Ground-state bootstrap of coupled anharmonic modes

On the whole of ℝ², with ħ = 1, H = ½(p_x² + p_y²) + V and
  V = x⁴ + y⁴ − 0.5x³ + 0.1xy.
Bound the ground energy E₀ on both sides.

Bounds, including derived ones, are rounded outwards (lower ones down, upper ones up). Widths, growth factors and percentages come from the printed numbers, and keep two significant digits.

The partial derivatives of V are
  V_x = 4x³ − 1.5x² + 0.1y
  V_y = 4y³ + 0.1x
Stationarity, ⟨[H, O]⟩ = 0, gives
  O = xp_x: ⟨p_x²⟩ = 4⟨x⁴⟩ − 1.5⟨x³⟩ + 0.1⟨xy⟩
  O = yp_y: ⟨p_y²⟩ = 4⟨y⁴⟩ + 0.1⟨xy⟩
  O = p_x: 4⟨x³⟩ − 1.5⟨x²⟩ + 0.1⟨y⟩ = 0
  O = p_y: 4⟨y³⟩ + 0.1⟨x⟩ = 0
So E₀ = ⟨ε⟩, with ε = 3x⁴ + 3y⁴ − 1.25x³ + 0.2xy.

Every state has ⟨O†O⟩ ≥ 0, and the ground state also has ⟨O†[H, O]⟩ ≥ 0, as O cannot lower its energy. For O = ∂_x + W, with a polynomial W, these are ⟨P⟩ ≥ 0 and ⟨N⟩ ≥ 0, where
  P = xV_x + W² − W_x, N = ½V_xx − 2WV_x + 0.5|∇W|², and likewise in the other variables.

From below:
  O = ∂_x − 0.2 + 1.2x: P₁ = 4x⁴ − 1.5x³ + 1.44x² + 0.1xy − 0.48x − 1.16
  O = ∂_y + 1.3y: P₂ = 4y⁴ + 0.1xy + 1.69y² − 1.3
  ε − 0.5P₁ − 0.5P₂ = x⁴ + y⁴ − 0.5x³ − 0.72x² + 0.1xy − 0.845y² + 0.24x + 1.23
This equals 0.83 + vᵀGv, where the positive pivots of G's Gaussian elimination show that it is a sum of squares:
  v = (y², xy, x², x, 1), G = [1, 0, −0.1, 0, −0.4225; 0, 0.2, 0, 0, 0.05; −0.1, 0, 1, −0.25, −0.4; 0, 0, −0.25, 0.08, 0.12; −0.4225, 0.05, −0.4, 0.12, 0.4], pivots ≈ 1.0, 0.20, 0.99, 0.017, 0.0073
Hence E₀ ≥ 0.83.

From above:
  O = ∂_x + 2.6x: N₃ = −20.8x⁴ + 7.8x³ + 6x² − 0.52xy − 1.5x + 3.38
  O = ∂_y + 2.6y: N₄ = −20.8y⁴ − 0.52xy + 6y² + 3.38
  −ε − 0.2N₃ − 0.2N₄ − 0.1V_x = 1.16x⁴ + 1.16y⁴ − 0.71x³ − 1.05x² + 0.008xy − 1.2y² + 0.3x − 0.01y − 1.352
This equals −2.03 + vᵀGv:
  v = (y², x², y, x, 1), G = [1.16, 0, 0, 0, −0.604; 0, 1.16, 0, −0.355, −0.6; 0, 0, 0.008, 0.004, −0.005; 0, −0.355, 0.004, 0.15, 0.15; −0.604, −0.6, −0.005, 0.15, 0.678], pivots ≈ 1.2, 1.2, 0.0080, 0.039, 0.025
Hence E₀ ≤ 2.03.

Give weight 1 to x and y and weight 2 to each momentum. Both conditions, for all O up to a total weight, and stationarity, for products of two such O, form a semidefinite program in the moments. Its least and greatest ⟨H⟩ bound E₀, and its duals are checked exactly. The width between the bounds is relative to the zero-point energy, E₀ − min V ≈ 1.32.

constraints | free moments | lower | upper | width | seconds
⟨V⟩ with position moments only | 14 | −0.0129 | none | — | 0.01
weight 2, without ⟨O†[H, O]⟩ ≥ 0 | 11 | 0.90 | none | — | 0.02
weight 2 (8 operators) | 17 | 0.90 | 1.95 | 0.80 | 0.02
weight 3 (16 operators) | 35 | 1.3034 | 1.357 | 0.041 | 0.08
weight 4 (30 operators) | 52 | 1.307656 | 1.30858 | 7.0×10⁻⁴ | 0.3
weight 5 (50 operators) | 85 | 1.30767576 | 1.3076772 | 1.1×10⁻⁶ | 2
weight 6 (80 operators) | 115 | 1.30767580 | 1.30767582 | 1.5×10⁻⁸ | 9

Trial states give E₀ ≤ 1.30793 (Hartree product) and E₀ ≤ 1.30767581 (44 oscillator states a variable). The bootstrap's upper bound passes the first at weight 5.

With constraints left out at weight 4, each bound's distance from the opposite end of the best interval, [1.30767580, 1.30767581], grows by the factor in brackets:

restriction | lower | upper
momenta appear in no product | 1.2977 (×500) | 1.95 (×710)
no O above weight 2 mixes variables | 1.307654 (×1.1) | 1.30860 (×1.0)
⟨O†[H, O]⟩ ≥ 0 only to weight 3, stationarity kept | 1.3034 (×220) | 1.357 (×55)
⟨O†O⟩ only to weight 3 | 1.3034 (×220) | 1.325 (×19)
no O of weight 4 acts on x | 1.3054 (×110) | 1.334 (×29)

The same constraints bound other means. The further columns are uncertified.

mean of | certified at weight 4 | a loose optimum at weight 2, without ⟨O†[H, O]⟩ ≥ 0 | Hartree product state
x | [0.13027, 0.13092] | 0.13 | 0.13
y | [−0.00461, −0.00408] | −0.0027 | −0.0043
x² | [0.3101, 0.3113] | 0.43 | 0.31
y² | [0.28665, 0.28751] | 0.40 | 0.29
xy | [−0.00562, −0.00523] | −0.014 | −0.00057
x⁴ | [0.26208, 0.26221] | 0.21 | 0.26
p_x² | [0.87271, 0.87334] | 0.61 | 0.87

The covariance of x and y is in [−0.00509, −0.00462], so they are anticorrelated. The variance of y is at least 0.286, so the dipole sum rule makes its polarizability at least 4 × 0.286² ≥ 0.327. A Gaussian with variances 0.28 and 0.28, centred at (0.13, 0), gives E₀ ≤ 1.3363, above the best upper bound by 2.2% of the zero-point energy.